O(3) quantum rotors on the ruby lattice

Each site of the infinite ruby lattice (the 3.4.6.4 tiling) has a unit vector n with 3 components, whose squared angular momentum L² has levels l(l + 1). A site has 2 hexagon bonds and 2 triangle bonds.
H = ½ Σ L_i² − (1/3) Σ_hexagon n_i·n_j − (2/3) Σ_triangle n_i·n_j.
Bound the ground-state energy per site, e.

Bounds are rounded outwards (lower ones down, upper ones up). Gaps come from the printed bounds.

Write the coupling as −n·γn, where the matrix γ has 1/6 on hexagon bonds and 1/3 on triangle bonds. Then −1 ≤ γ ≤ 1, and dropping L² gives e ≥ −1. Next give each bond the share |γ_ij| of its ends' kinetic energy. Its ground state is rotation invariant, and there it is |γ_ij| times the pendulum L² − 2 cos θ, with cos θ = n_i·n_j, which is tridiagonal on the zonal harmonics C_l, since cos θ C_l = ((l + 1)C_(l+1) + l C_(l−1))/(2l + 1). Its off-diagonal entries are negative, so putting any positive numbers in place of the C_l bounds it by the least ratio of a row's value to its C_l. Successive ratios C_l/C_(l−1) = 0.279, 0.124, 0.0751, 1, 1, … give at least −0.5581. The shares add up to ½ per site, so e ≥ −0.280.

Completing a square gives L_i² ≥ div F_i − F_i² for any tangent field F_i. For a matrix B = b(γ), let F_i be the part of (Bn)_i tangent to the sphere, and s = n_i·(Bn)_i. Then L_i² ≥ 2(B_ii − s) + s² − (Bn)_i², and s² − 2s ≥ −1. What is left of H is a quadratic form in unit vectors, which its extreme eigenvalue bounds, so
e ≥ tr b − 1/2 − ½ max(b² + 2γ),
with the trace taken per site and the maximum over −1 ≤ γ ≤ 1. Closed walks, with steps u = 1/6 and v = 1/3, give tr γ² = 2u² + 2v² = 5/18, tr γ³ = 2v³ = 2/27, tr γ⁴ = 6u⁴ + 20u²v² + 6v⁴ = 91/648, tr γ⁵ = 30u²v³ + 10v⁵ = 35/486 and tr γ⁶ = 22u⁶ + 132u⁴v² + 138u²v⁴ + 22v⁶ ≈ 0.0893, while tr γ = 0.
b = 1.381 − 0.724γ has tr b = 1.381 and b² + 2γ = 1.907161 + 0.000312γ + 0.524176γ² ≤ 2.4317, so e ≥ −0.335.
b = 1.46 − 0.765γ − 0.284γ² has tr b ≈ 1.38111 and b² + 2γ = 2.1316 − 0.2338γ − 0.244055γ² + 0.43452γ³ + 0.080656γ⁴ ≤ 2.169, so e ≥ −0.204.
b = 1.459 − 0.703γ − 0.262γ² − 0.132γ³ has tr b ≈ 1.37644 and b² + 2γ = 2.128681 − 0.051354γ − 0.270307γ² − 0.016804γ³ + 0.254236γ⁴ + 0.069168γ⁵ + 0.017424γ⁶ ≤ 2.1312, so e ≥ −0.190.
The spherical model's b = √(2 − 2γ) has tr b ≥ 1.3373 by Gauss quadrature, so e ≥ −0.163, which is the spin-wave energy less 1/2.

From above, independent rotors with |ψ|² = exp(κ cos θ) have ⟨cos θ⟩ = m(κ) = coth κ − 1/κ and energy ¼κm − m². At κ = 1.5, m = 0.4381 and e ≤ −0.027. Let h = 2γn. The Jastrow state |ψ|² = exp(½β Σ n·h) has, by parts, the energy (¼β − ½)⟨n·h⟩. Take β = 0.84. Given the neighbours, n·h has the mean |h|m(β|h|). As m(x)/x falls, |h| ≤ 2, and ⟨h²⟩ ≥ 10/9 by Griffiths' inequality, ⟨n·h⟩ ≥ (5/9)m(1.68) ≥ 0.2648, and e ≤ −0.076. Let |ψ|² be the distribution of the directions of Gaussian vectors, each component with covariance R = (2 + 0.31 − 2γ)^(−1/2). Their correlation ρ ≥ 0.1113 and 0.2261 across bonds gives ⟨n_i·n_j⟩ = (8/(3π))ρ ₂F₁(½, ½; 5/2; ρ²) ≥ 0.09459 and 0.1929. The kinetic energy is ⅛ of the Fisher information under rotations, which forgetting the lengths can't raise. So it is at most ¾(R_ii (R⁻¹)_ii − 1) ≤ 0.08407, and e ≤ 0.08407 − 1/3 × 0.09459 − 2/3 × 0.1929 ≤ −0.076.

The table collects the lower bounds, by the degree of b. Gaps to −0.076 are relative to the best trial state's |e|, 0.076.
method | e ≥ | gap | seconds
single bonds | −0.280 | 268% | –
degree 1 | −0.335 | 341% | 0.007
degree 2 | −0.204 | 168% | 0.01
degree 3 | −0.190 | 150% | 0.009
degree 5 | −0.172 | 126% | 0.02
degree 8 | −0.165 | 117% | 0.05
square root | −0.163 | 114% | 0.1
So −0.163 ≤ e ≤ −0.076. Second-order perturbation theory gives −(1/9 + 4/9)/6 ≈ −0.093, which isn't excluded. Spin waves give −1 + 1.337 ≈ 0.34, above a trial state.

With the coupling scaled, and the better lower bound's gap relative to the size of the upper bound:
factor | e ≥ (bonds) | e ≥ (square root) | e ≤ | state | gap
1/8 | −0.00521 | −0.00225 | −0.00144 | Jastrow | 56%
1/4 | −0.0206 | −0.0093 | −0.0056 | Jastrow | 66%
1/2 | −0.0791 | −0.0389 | −0.0218 | Jastrow | 78%
2 | −0.855 | −0.609 | −0.401 | product | 52%
4 | −2.262 | −1.826 | −1.560 | product | 17%
16 | −12.26 | −11.16 | −10.72 | product | 4.1%